Weighted clusters for the spin-1 Heisenberg model on a modulated face-centred cubic lattice, J = (1, 1, 0.6, 0.8)

Spins 1 sit on an infinite face-centred cubic lattice with a periodic pattern of couplings. Its 3D cell has four sites (A1, A2, B1, B2), and A2(1,0,0) is A2 shifted by (1,0,0) cells. Each cell's 24 bonds form four symmetry classes:
class 1, J₁ = 1: A1–A2, A1–A2(1,0,0), A1–A2(1,0,1), A1–A2(1,−1,1) (making a connected net)
class 2, J₂ = 1: A1–B2, A1–B2(0,−1,0), A1–B2(0,−1,1), A1–B2(1,−1,1), A2–B1, A2–B1(0,−1,0), A2–B1(0,0,−1), A2–B1(−1,0,−1) (making separate nets)
class 3, J₃ = 0.6: B1–B2, B1–B2(−1,0,0), B1–B2(0,0,1), B1–B2(0,−1,1) (making a connected net)
class 4, J₄ = 0.8: A1–B1, A1–B1(1,0,0), A1–B1(0,−1,0), A1–B1(1,−1,0), A2–B2, A2–B2(−1,0,0), A2–B2(0,−1,0), A2–B2(−1,−1,0) (making sheets)
H = Σ J Sᵢ·Sⱼ counts each bond once, with ħ = 1. Bound the ground-state energy per site, e.

Bounds are rounded outwards (lower ones down, upper ones up). Unless stated otherwise, gaps and percentages come from the printed numbers.

Let c₁, c₂, c₃, c₄ be the means of ⟨S·S⟩ over each class. Then e = c₁ + 2c₂ + 0.6 c₃ + 1.6 c₄. Adding angular momenta shows 4c₂ ≥ −5 on a four-arm star (A1, B2, B2(0,−1,0), B2(0,−1,1), B2(1,−1,1)), c₁ + c₂ + c₄ ≥ −3 on a triangle (A1, A2, B1) and c₁ + 2c₂ + c₃ + 2c₄ ≥ −4 on a tetrahedron (A1, A2, B1, B2). Multiplying by 0.1, 0.4 and 0.6 and summing gives e ≥ −4.1000.

Any state bounds e from above. These repeat a unit along the given cell vectors, perhaps with commuting or disjoint gates on top, so that interval arithmetic can evaluate them on the infinite lattice.
optimized unit | repeated by | e ≤
four unentangled spins | (1,0,0) (0,1,0) (0,0,1) | −2.0490
four spins with 24 commuting gates exp(−iθSᶻSᶻ), one a bond, in local axes | (1,0,0) (0,1,0) (0,0,1) | −2.3367
two 10-site clusters | (2,−1,0) (1,0,1) (0,2,−1) | −2.1843
two 10-site clusters joined by six 3-site and one 2-site gate | (2,−1,0) (1,0,1) (0,2,−1) | −2.2558

For Anderson's cluster bound, spread one cell's total couplings, 4 for c₁, 8 for c₂, 2.4 for c₃ and 6.4 for c₄, over the matching terms in a cluster, to make an operator W. Averaged over its symmetry copies, ⟨W⟩ = 4e in the ground state, so e ≥ λ/4 for its lowest eigenvalue λ. The weights can be tuned, and other terms added with weights that cancel over equivalent places, since neither changes that average. These are five of 38 clusters tried with tuned weights, each the best trade-off of bound and simplicity in its size range, except IV, picked as a weaker contrast:
I, a triangle with two of its 22 neighbours: A1, B1, B2, A2, B2(0,−1,1)
II, a triangle with three of its 22 neighbours: A1, A2, B1, B2, B1(0,−1,0), B2(0,−1,1)
III, A1 with seven of its twelve neighbours: A1, A2, B1, B1(0,−1,0), B2(0,−1,1), B2, B2(0,−1,0), A2(1,0,0)
IV, a square with four of its 26 neighbours: A1, B2, B1(0,0,−1), B2(0,−1,0), A2(1,0,1), A2(1,−1,1), B2(0,−1,1), B2(1,−1,1)
V, a class-1 bond with eight of its 18 neighbours: A1, A2, A1(−1,0,0), A2(1,0,0), B1(0,0,−1), B2(0,−1,1), B1, B2, B1(0,−1,0), B2(0,−1,0)

The table has certified lower bounds on e, with the number of free weights in brackets. The gap is from a row's best bound to the best trial state's energy, relative to that energy's magnitude, 2.3367.
cluster | sites | bonds by class | equal weights | tuned weights | added pair terms | added four-site terms | gap | seconds
I | 5 | 1+3+2+2 | −3.7268 | −3.4046 (4) | −3.3993 (8) | −3.3959 (9) | 45% | 0.2
II | 6 | 1+4+3+3 | −3.4911 | −3.2615 (7) | −3.2517 (14) | −3.2303 (21) | 38% | 0.3
III | 8 | 2+5+4+6 | −3.4490 | −2.9719 (6) | −2.9558 (14) | −2.9450 (26) | 26% | 2
IV | 8 | 2+4+2+4 | −4.8486 | −4.6160 (1) | −4.4191 (6) | −4.3937 (8) | 88% | 0.9
V | 10 | 3+8+6+8 | −3.3882 | −2.9356 (5) | −2.9096 (10) | not run | 25% | 13
On V, tuned weights close 43% of the gap from −3.3882 and added pair terms 2.5%. The 6 sites of II beat the 8 of IV by 1.1634.

Number the sites of V from 1 to 10. Each row's terms share its weight evenly.
for | terms | equal weight | mean in a ground state of that W | tuned weight
c₁ | 1–2 | 4/3 | −1.218 | 2.86
c₁ | 1–4, 2–3 | 8/3 | −1.111 | 1.14
c₂ | 1–6, 2–5 | 2 | −1.348 | 1.6
c₂ | 1–8, 1–10, 2–7, 2–9 | 4 | 0.207 | 6.26
c₂ | 3–6, 4–5 | 2 | −1.169 | 0.14
c₃ | 5–8, 5–10, 6–7, 6–9 | 1.6 | 0.038 | 0.76
c₃ | 7–8, 9–10 | 0.8 | −1.615 | 1.64
c₄ | 1–7, 1–9, 2–8, 2–10 | 3.2 | −0.283 | 5.59
c₄ | 3–7, 3–9, 4–8, 4–10 | 3.2 | −0.819 | 0.81
Equal weights let c₂ be −1.348 on 1–6 but 0.207 on the equivalent 1–8. Tuning gives these two terms the weights 0.80 and 1.6, and both means become −1.021 in a mixture of the tuned W's lowest states. For total Sᶻ = 1, 2, 3, 4, 5, W's lowest levels are −11.7454, −11.7454, −11.7454, −11.6698, −11.5227, and no other sector goes below the least of them. With these rounded weights, interval Cholesky factorization proves W ≥ −11.7454, so e ≥ −2.9364. The table's −2.9356 comes from a separate certificate, with the weights tuned to seven decimals.

That optimum still tells apart operators that the lattice makes equivalent. Added terms equalize the sets (a), (b) and (c) in turn, each the best of up to four tried, using four of the five further free weights.
set | added terms | mean just before its turn | weight
(a) | (S·S)² on 5–8, 5–10, 6–7, 6–9 | 1.540 | −0.14
(a) | (S·S)² on 7–8, 9–10 | 2.049 | 0.14
(b) | (S·S)² on 1–7, 1–9, 2–8, 2–10 | 1.387 | 0.24
(b) | (S·S)² on 3–7, 3–9, 4–8, 4–10 | 1.244 | −0.24
(c) | (S·S)² on 1–6, 2–5 | 2.020 | −0.16
(c) | (S·S)² on 1–8, 1–10, 2–7, 2–9 | 2.075 | 0.2
(c) | (S·S)² on 3–6, 4–5 | 2.001 | −0.04
The nine earlier weights are now 2.83, 1.17, 1.45, 6.47, 0.08, 0.59, 1.81, 5.74, 0.66. With this rounding, W ≥ −11.6425, so e ≥ −2.9107, a gain of 0.0257. With unrounded weights, the three steps bring 79%, 15% and 6% of the gain. The table's −2.9096 comes from a separate certificate, with all ten free weights tuned to seven decimals.

The best lower bound is the table's entry for V with added pair terms, whose certificate isn't printed. So −2.9096 ≤ e ≤ −2.3367, which is 0.2877 to 0.8606 below the unentangled state's −2.0490.
uncertified mean | optimum of cluster V | best trial state | difference × coefficient in e
c₁ | −0.6384 | 0.3784 | 1.0168
c₂ | −1.0256 | −1.0686 | −0.0860
c₃ | −0.4844 | 0.7761 | 0.7563
c₄ | 0.0442 | −0.6523 | −1.1144
The last column adds up to 0.5727, which differs from cluster V's gap of 0.5729 owing to rounding.

Retuning cluster III, without added terms, at other values of J₄ gives these bounds, beside its uncertified means:
J₄ | e ≥ | c₁ | c₂ | c₃ | c₄
0.2 | −3.9631 | −1.15 | −1.21 | −1.29 | 0.99
0.4 | −3.5697 | −1.15 | −1.21 | −1.30 | 0.98
0.6 | −3.1845 | −1.10 | −1.19 | −1.26 | 0.87
1 | −3.3118 | 0.78 | −1.01 | 0.87 | −1.30
1.2 | −3.8463 | 0.76 | −0.92 | 0.84 | −1.36
1.6 | −4.9612 | 0.63 | −0.74 | 0.71 | −1.42
Used as a trial state at another J₄, the original ground state has energy e + (2c₄)(J₄ − 0.8), which can't be below that row's bound. Since e ≤ −2.3367, J₄ = 1.6 gives c₄ ≥ (−4.9612 + 2.3367)/1.6 ≥ −1.641.